Certifying the spin gap of a seven-site cluster with nine bonds in the extended Hubbard model

The seven sites have one orbital each, and the nine bonds are 1–2–3–4–5, 1–5, 1–6, 1–7, 3–7 and 4–6. The Hamiltonian is H = −t Σ hᵢⱼ + U Σ nᵢ↑nᵢ↓ + V Σ (nᵢ − 1)(nⱼ − 1), where hᵢⱼ = Σσ (c†ᵢσ cⱼσ + h.c.) hops along a bond. Here t = 1, U = 6 and V = 2 on the bonds, so energies are in units of t.

For seven electrons in this finite lattice model, E(S) is the lowest energy with total spin S. Which spin lies lowest, and by how much?

Bounds are rounded outwards (lower ones down, upper ones up, after a tiny safety margin that can shift even round values). Gaps and percentages come from the rounded numbers.

The one-electron levels are −2.681, −1, −0.642, 0 (twice), 2 and 2.323, so seven free electrons leave an open shell, with one in the two orbitals at 0. That level is spanned by |5⟩ − |6⟩ and |2⟩ − |7⟩, which share no site. The odd ring on sites 1, 2, 3, 4 and 5 puts the graph outside Lieb's theorem.

S | multiplets | free electrons | E(S) ≤ (numerical eigenvector)
1/2 | 784 | −8.65 | −4.025
3/2 | 392 | −8.00 | −3.654
5/2 | 48 | −5.00 | −2.231
7/2 | 1 | 0.00 | 0.001

The trial states suggest Δ = E(3/2) − E(1/2) ≈ 0.371, but a positive lower bound on Δ needs a lower bound on E(3/2) above −4.025. We minimize ⟨H⟩ over moments for which ⟨A†B⟩ is a positive semidefinite matrix, and verify the dual solution in interval arithmetic. The sector enters as ⟨A†Z⟩ = 0 for Z = Σnᵢ − 7 and the total Sᶻ − S and S⁺, which annihilate a multiplet's top state. Moments are averaged over the eight permutations of the sites that preserve H. Rung 0 draws A and B from 1, cᵢσ, nᵢ, nᵢ↑nᵢ↓, cᵢ↑cᵢ↓ and the spins Sᵢ, and each later rung adds a family, all together with adjoints, spin-rotated images and i ↔ j.

rung | added | moments | seconds | E(1/2) ≥ | E(3/2) ≥ | Δ ≥ | Δ ≤
0 | – | 91 and 91 | 0.1 | −8.281 | −7.928 | −3.903 | 4.627
1 | nᵢ↓cᵢ↑ on the 7 sites | 127 and 127 | 0.1 | −6.570 | −5.880 | −1.855 | 2.916
2 | c†c and cc on all 21 pairs (the D, Q and G conditions) | 458 and 458 | 1.4 | −4.385 | −3.871 | 0.154 | 0.731
3 | Sᶻᵢcⱼ↑ + S⁻ᵢcⱼ↓ on the 9 bonds | 550 and 550 | 1.8 | −4.365 | −3.868 | 0.157 | 0.711
4 | nᵢcⱼ↑ on the 9 bonds | 718 and 718 | 2.2 | −4.283 | −3.849 | 0.176 | 0.629
5 | c†ⱼ↓cᵢ↑cᵢ↓ on the 9 bonds | 929 and 929 | 3.1 | −4.273 | −3.844 | 0.181 | 0.619
6 | Sᶻᵢcₖ↑ + S⁻ᵢcₖ↓ on the 12 pairs i, k two bonds apart | 1275 and 1275 | 6.3 | −4.189 | −3.802 | 0.223 | 0.535

Rung 2 is the first to prove Δ > 0, and the last bracket is 84% as wide as the expected gap. For the other spins, rung 1 without the condition on S⁺ gives E(S) ≥ −3.736 for all S ≥ 5/2. So the ground state is a doublet, and these bounds put every other spin at least 0.223 higher. Here the sectors are small enough for verified Cholesky factorizations of H − E. With the numerical eigenvectors they give −4.0260 ≤ E(1/2) ≤ −4.0259 and −3.6548 ≤ E(3/2) ≤ −3.6547, so 0.3711 ≤ Δ ≤ 0.3713. The differences of each rung's two lower bounds, 0.690, 0.514, 0.497, 0.434, 0.429 and 0.387 from rung 1 on, are only estimates. At rung 6, a rotation-invariant mixture with only ⟨S²⟩ ≥ 15/4 has 576 moments and gives E(3/2) ≥ −3.953, a loss of 0.151. Keeping Sᶻ = 3/2 but dropping the condition on S⁺ gives −3.810, a loss of 0.008.

Some uncertified moments at rung 6, beside the symmetry-averaged trial states', are:

moment | S = 1/2, optimum | S = 1/2, trial | S = 3/2, optimum | S = 3/2, trial
⟨Sᶻ₁⟩ | −0.110 | −0.126 | −0.016 | −0.189
⟨Sᶻ₂⟩ | 0.188 | 0.201 | 0.340 | 0.399
⟨Sᶻ₃⟩ | −0.071 | −0.090 | 0.077 | 0.046
⟨h₁₂⟩ | 0.647 | 0.627 | 0.681 | 0.760
⟨h₂₃⟩ | 0.819 | 0.856 | 0.620 | 0.426
⟨h₃₄⟩ | 0.565 | 0.405 | 0.900 | 1.284
electrons per orbital at −1.000 | 1.596 | 1.635 | 1.303 | 1.030
electrons per orbital at −0.642 | 1.197 | 1.085 | 1.399 | 1.672
electrons per orbital at 0.000 | 0.970 | 1.000 | 0.997 | 1.000
electrons per orbital at 2.000 | 0.228 | 0.247 | 0.251 | 0.251
electrons per orbital at 2.323 | 0.189 | 0.190 | 0.220 | 0.212

For other values of V the first rungs give these lower bounds on Δ.

V | E(1/2) ≤ | E(3/2) ≤ | difference | rung 1 | rung 2 | rung 3 | rung 4 | rung 5 | rung 6
0 | −3.148 | −2.807 | 0.341 | −0.324 | 0.136 | 0.168 | 0.176 | 0.182 | 0.250
0.75 | −3.432 | −3.075 | 0.357 | −0.736 | 0.152 | 0.174 | 0.189 | 0.196 | 0.262
1.5 | −3.766 | −3.397 | 0.369 | −1.321 | 0.157 | 0.167 | 0.187 | 0.195 | 0.250
3 | −4.692 | −4.347 | 0.345 | −3.559 | 0.031 | 0.031 | 0.036 | 0.040 | 0.058
6 | −15.519 | −12.915 | 2.604 | −4.053 | 2.210 | 2.210 | 2.263 | 2.300 | 2.339